Contact forces on a line: energy bounds for AAABC with masses 4 : 4 : 3

Particles on a continuous line, at zero total momentum, have H = Σpᵢ²/2mᵢ − Σgᵢⱼ δ(xᵢ − xⱼ), with ħ = 1, masses m_A = 4, m_B = 4 and m_C = 3, and couplings g_AA = 1, g_AB = 3, g_AC = 1 and g_BC = 2. Like particles are bosons. Bound the bottom E of the spectrum of AAABC, and test its stability.

Bounds given as decimals are rounded outwards (lower ones down, upper ones up), and decimal values of ε down. Percentages come from the printed numbers.

Pairs. If the kinetic energy is shared out as Σaᵢⱼpᵢⱼ², with pᵢⱼ conjugate to xᵢ − xⱼ, each attractive pair contributes at least −g²/4a. With μ the reduced mass, the naive a = 1/(8μ) drops the pairs' overall motion, and Hall and Post's a = (mᵢ + mⱼ)/(2μΣm) does not. Their optimized version also mixes spectators' momenta into each pᵢⱼ (particles are numbered alphabetically). Percentages are gaps to the best upper bound, relative to its size.
The attractive pairs AA, AB, AC and BC get a = (1/16, 1/16, 7/96, 7/96) and E ≥ 3 × (−4) + 3 × (−36) + 3 × (−24/7) − 96/7 = −144 (140%), or a = (2/19, 2/19, 49/456, 49/456) and E ≥ 3 × (−19/8) + 3 × (−171/8) + 3 × (−114/49) − 456/49 = −2451/28 (46%). With p₁₂ = (p₁ − p₂)/2, p₁₄ = (p₁ − p₄)/2 − (3/20)(p₂ + p₃) − (7/60)p₅, p₁₅ = (p₁ − p₅)/2 + (1/8)(p₂ + p₃) + (15/104)p₄ and p₄₅ = (p₄ − p₅)/2 + (11/45)(p₁ + p₂ + p₃), the shares can be a = (0.062533, 0.16153, 0.070046, 0.13324), rounded down, and E ≥ −72.00 (20%).

Orderings. Cut space into the orderings of the particles, and split each contact's g into shares y and y′ for the two orderings that meet there. In one ordering, give the particles numbers u that step up by y from left to right. Completing the squares |∂ᵢΨ + 2mᵢuᵢΨ|², with Σmu shifted to 0, absorbs those shares and leaves the energy ε = −2[Σmu² − (Σmu)²/Σm], so E ≥ min ε. One choice is y = g/2. Another is Barta's, 2mᵢuᵢ = −∂ᵢ ln ψ for ψ = exp(−Σκᵢⱼ|xᵢ − xⱼ|) with κ = μg, and then ε is ψ's local energy. Mirror images are counted together.
Here κ = 2 (AA), 6 (AB), 12/7 (AC) and 24/7 (BC).
ordering | ε for y = g/2 | 2mu from ψ | its ε
AAABC | −1132/19 | −82/7, −54/7, −26/7, 102/7, 60/7 | −3190/49
AAACB | −556/19 | −82/7, −54/7, −26/7, 12/7, 150/7 | −4126/49
AABAC | −1740/19 | −82/7, −54/7, 18/7, 58/7, 60/7 | −2266/49
AABCA | −1356/19 | −82/7, −54/7, 18/7, 36/7, 82/7 | −2302/49
AACAB | −804/19 | −82/7, −54/7, −12/7, −2/7, 150/7 | −4042/49
AACBA | −1164/19 | −82/7, −54/7, −12/7, 66/7, 82/7 | −2614/49
ABAAC | −1524/19 | −82/7, −66/7, 30/7, 58/7, 60/7 | −2518/49
ABACA | −1578/19 | −82/7, −66/7, 30/7, 36/7, 82/7 | −2554/49
ACAAB | −786/19 | −82/7, −36/7, −30/7, −2/7, 150/7 | −3982/49
BAAAC | −748/19 | −150/7, 2/7, 30/7, 58/7, 60/7 | −3946/49
Halving is limited by AABAC, where u = (0, 1/2, 2, 7/2, 4) and E ≥ −2[114 − 36²/19] = −1740/19 (52%). Barta's choice is limited by AAACB, and gives E ≥ −4126/49 (40%).

Best shares. Maximizing min ε, with y + y′ ≥ g at each contact, is a convex problem, whose solution is rounded here. The last column compares its multipliers with the orderings' probabilities in the best one-term trial state, each rounded so that they add up to 1.
ordering | y | ε | probability
AAABC | 0.5, 0.5, 1.988, 0.098 | −60.64 | 0.122 / 0.122
AAACB | 0.5, 0.5, 0.65, 1.902 | −60.65 | 0.068 / 0.059
AABAC | 0.5, 1.389, 1.012, 0.348 | −60.66 | 0.136 / 0.150
AABCA | 0.5, 1.453, 0.69, 0.652 | −60.64 | 0.100 / 0.106
AACAB | 0.5, 0.606, 0.35, 2.125 | −60.63 | 0.071 / 0.062
AACBA | 0.5, 0.64, 1.31, 0.875 | −60.65 | 0.087 / 0.091
ABAAC | 0.805, 1.611, 0.5, 0.403 | −60.68 | 0.133 / 0.143
ABACA | 0.845, 1.547, 0.36, 0.597 | −60.64 | 0.098 / 0.101
ACAAB | 0.567, 0.394, 0.5, 2.155 | −60.65 | 0.079 / 0.069
BAAAC | 2.195, 0.5, 0.5, 0.433 | −60.63 | 0.106 / 0.097
So E ≥ −60.68, and with six decimals in y, E ≥ −60.65 (0.98%, 0.09 s).

Upper bounds. The state exp(−Σ c × gap between neighbours) is continuous if each rate c depends only on the two groups that the gap separates, and an ordering then has weight Π1/c, as does its mirror image.
Barta's ψ has c = 82/7 (A|AABC), 150/7 (B|AAAC), 60/7 (C|AAAB), 136/7 (AA|ABC), 148/7 (AB|AAC), 118/7 (AC|AAB) and 162/7 (BC|AAA), and the weighted mean of its ε gives E ≤ −59.29. Rates (13, 19, 9.2, 20, 21, 18, 22) give −59.84, and a sum of six such terms gives −60.06 (9.5 s).

Result. The same method bounds the fragments, whose energies are the break-up thresholds. For the whole cluster, −60.65 ≤ E ≤ −60.06. The thresholds obey E(AAAB) ≥ −43.68, E(AABC) ≥ −34.85, E(AAB) + E(AC) ≥ −24.14 and E(ABC) + E(AA) ≥ −17.07, and the rest are no lower than the last, so AAABC is stable by at least 16.